The vorticity at which a superconducting disc nucleates in a non-uniform field

The linearized Ginzburg–Landau operator H = (−i∇ − A)² − 16r² acts on the continuum disc r < 1, with ∂ψ/∂r = 0 at r = 1. The field is B = 8 + 12r², so A_φ = 4r + 3r³. Which angular factor e^(imφ) has the lowest level E, and what is E?

Bounds are rounded outwards (lower ones down, upper ones up). Gaps come from the printed numbers.

The enclosed flux is Φ = 4r² + 3r⁴ quanta, and sector m has the potential (m − Φ)²/r² − 16r². Since 0 ≤ Φ ≤ 7, any m < 0 or m > 7 has a higher potential everywhere than the nearer of those two, and can't be lowest. Put x = r² and write the radial function as r^|m| f(x). For f > 0 obeying the boundary conditions, a sector's lowest level lies within the range of Hf/f (Barta). When its numerator and denominator are expanded in x^j(1 − x)^(n − j), with n the larger degree, Hf/f is a weighted mean of the ratios of their coefficients. Numerical solutions suggest separating the sectors at −3.

m = 4: Hf = −4x f″ − 20f′ − (32 + 24x − 24x² − 9x³)f, with f′(1) = −2f(1).
  f = 47 − 67x + 15x² + 31x³ − 25x⁴ + 6x⁵, f′ = −67 + 30x + 93x² − 100x³ + 30x⁴,
  Hf/f = (−164 + 296x − 348x² + 663x³ − 1267x⁴ + 1287x⁵ − 465x⁶ − 81x⁷ + 54x⁸)/(47 − 67x + 15x² + 31x³ − 25x⁴ + 6x⁵).
The ratios are −164/47 ≈ −3.49, −1016/309 ≈ −3.29, −2868/862 ≈ −3.33, −4393/1346 ≈ −3.26, −4292/1300 ≈ −3.30, −2935/803 ≈ −3.66, −1172/312 ≈ −3.76, −231/70 ≈ −3.30, −25/7 ≈ −3.57, all below −3.

m = 0: Hf = −4x f″ − 4f′ + (24x² + 9x³)f, with f′(1) = 0.
  f = 1, f′ = 0,
  Hf/f = 24x² + 9x³.
The ratios are 0/1 ≈ 0.00, 0/3 ≈ 0.00, 24/3 ≈ 8.00, 33/1 ≈ 33.00, all above −3.

m = 1: Hf = −4x f″ − 8f′ − (8 + 6x − 24x² − 9x³)f, with f′(1) = −½f(1).
  f = 5 − 5x + 2x², f′ = −5 + 4x,
  Hf/f = (−38x + 134x² − 87x³ + 3x⁴ + 18x⁵)/(5 − 5x + 2x²).
The ratios are 0/5 ≈ 0.00, −38/20 ≈ −1.90, −18/32 ≈ −0.56, 87/26 ≈ 3.35, 79/11 ≈ 7.18, 30/2 ≈ 15.00, all above −3.

m = 2: Hf = −4x f″ − 12f′ − (16 + 12x − 24x² − 9x³)f, with f′(1) = −f(1).
  f = 5 − 8x + 5x² − x³, f′ = −8 + 10x − 3x²,
  Hf/f = (16 − 92x + 196x² − 191x³ + 60x⁴ + 21x⁵ − 9x⁶)/(5 − 8x + 5x² − x³).
The ratios are 16/5 ≈ 3.20, 4/22 ≈ 0.18, −24/40 ≈ −0.60, −7/39 ≈ −0.18, −17/22 ≈ −0.77, −12/7 ≈ −1.71, 1/1 ≈ 1.00, all above −3.

m = 3: Hf = −4x f″ − 16f′ − (24 + 18x − 24x² − 9x³)f, with f′(1) = −(3/2)f(1).
  f = 32 − 43x + 9x² + 20x³ − 16x⁴ + 4x⁵, f′ = −43 + 18x + 60x² − 64x³ + 20x⁴,
  Hf/f = (−80 + 96x − 114x² + 406x³ − 787x⁴ + 753x⁵ − 276x⁶ − 48x⁷ + 36x⁸)/(32 − 43x + 9x² + 20x³ − 16x⁴ + 4x⁵).
The ratios are −80/32 ≈ −2.50, −544/213 ≈ −2.55, −1682/604 ≈ −2.78, −2742/963 ≈ −2.85, −2707/954 ≈ −2.84, −1735/607 ≈ −2.86, −613/244 ≈ −2.51, −111/57 ≈ −1.95, −14/6 ≈ −2.33, all above −3.

m = 5: Hf = −4x f″ − 24f′ − (40 + 30x − 24x² − 9x³)f, with f′(1) = −(5/2)f(1).
  f = 51 − 80x + 29x² + 22x³ − 21x⁴ + 5x⁵, f′ = −80 + 58x + 66x² − 84x³ + 25x⁴,
  Hf/f = (−120 + 46x + 352x² − 187x³ − 844x⁴ + 1219x⁵ − 456x⁶ − 69x⁷ + 45x⁸)/(51 − 80x + 29x² + 22x³ − 21x⁴ + 5x⁵).
The ratios are −120/51 ≈ −2.353, −914/328 ≈ −2.787, −2686/897 ≈ −2.994, −3829/1372 ≈ −2.791, −3289/1294 ≈ −2.542, −2097/777 ≈ −2.699, −847/292 ≈ −2.901, −161/63 ≈ −2.556, −14/6 ≈ −2.333, all above −3.

m = 6: Hf = −4x f″ − 28f′ − (48 + 36x − 24x² − 9x³)f, with f′(1) = −3f(1).
  f = 12 − 23x + 16x² − 4x³, f′ = −23 + 32x − 12x²,
  Hf/f = (68 − 352x + 780x² − 828x³ + 321x⁴ + 48x⁵ − 36x⁶)/(12 − 23x + 16x² − 4x³).
The ratios are 68/12 ≈ 5.67, 56/49 ≈ 1.14, 40/81 ≈ 0.49, 132/70 ≈ 1.89, 17/34 ≈ 0.50, −26/9 ≈ −2.89, 1/1 ≈ 1.00, all above −3.

m = 7: Hf = −4x f″ − 32f′ − (56 + 42x − 24x² − 9x³)f, with f′(1) = −(7/2)f(1).
  f = 26 − 48x + 31x² − 7x³, f′ = −48 + 62x − 21x²,
  Hf/f = (80 − 636x + 1744x² − 1828x³ + 606x⁴ + 111x⁵ − 63x⁶)/(26 − 48x + 31x² − 7x³).
The ratios are 80/26 ≈ 3.08, −156/108 ≈ −1.44, −236/181 ≈ −1.30, 388/157 ≈ 2.47, 426/75 ≈ 5.68, 115/19 ≈ 6.05, 14/2 ≈ 7.00, all above −3.

So the ground state has m = 4. Polynomials fitted to flatten Hf/f about the numerical energies, checked exactly, for it and for m = 5, which lies about 0.844 higher:
degree | E ≥ | E ≤ | m = 5 level ≥ | ≤ | E's gap/splitting | seconds
3 | −4.8 | −1.9 | −4.2 | −0.7 | 3.4 | 0.01
4 | −3.87 | −3.10 | −3.2 | −2.1 | 0.91 | 0.01
6 | −3.489 | −3.472 | −2.646 | −2.626 | 0.020 | 0.02
8 | −3.48005 | −3.47994 | −2.635836 | −2.635770 | 1.3e-4 | 0.02
11 | −3.48000049 | −3.48000016 | −2.63580323 | −2.63580290 | 3.9e-7 | 0.04

The candidate sectors' lowest levels are about 6.296 (m = 0), 3.232 (m = 1), −0.116 (m = 2), −2.551 (m = 3), −3.480 (m = 4), −2.636 (m = 5), 0.112 (m = 6) and 4.833 (m = 7). The commutator bound H ≥ B − 16r² would claim 4, which is false here: it omits a boundary term.

The lowest sector as B is scaled:
factor | m | lower | upper
0.3 | 1 | −8.1578 | −8.1577
0.55 | 2 | −6.7571 | −6.7570
0.85 | 3 | −4.5687 | −4.5686
1 | 4 | −3.4801 | −3.4800
1.1 | 5 | −2.4870 | −2.4869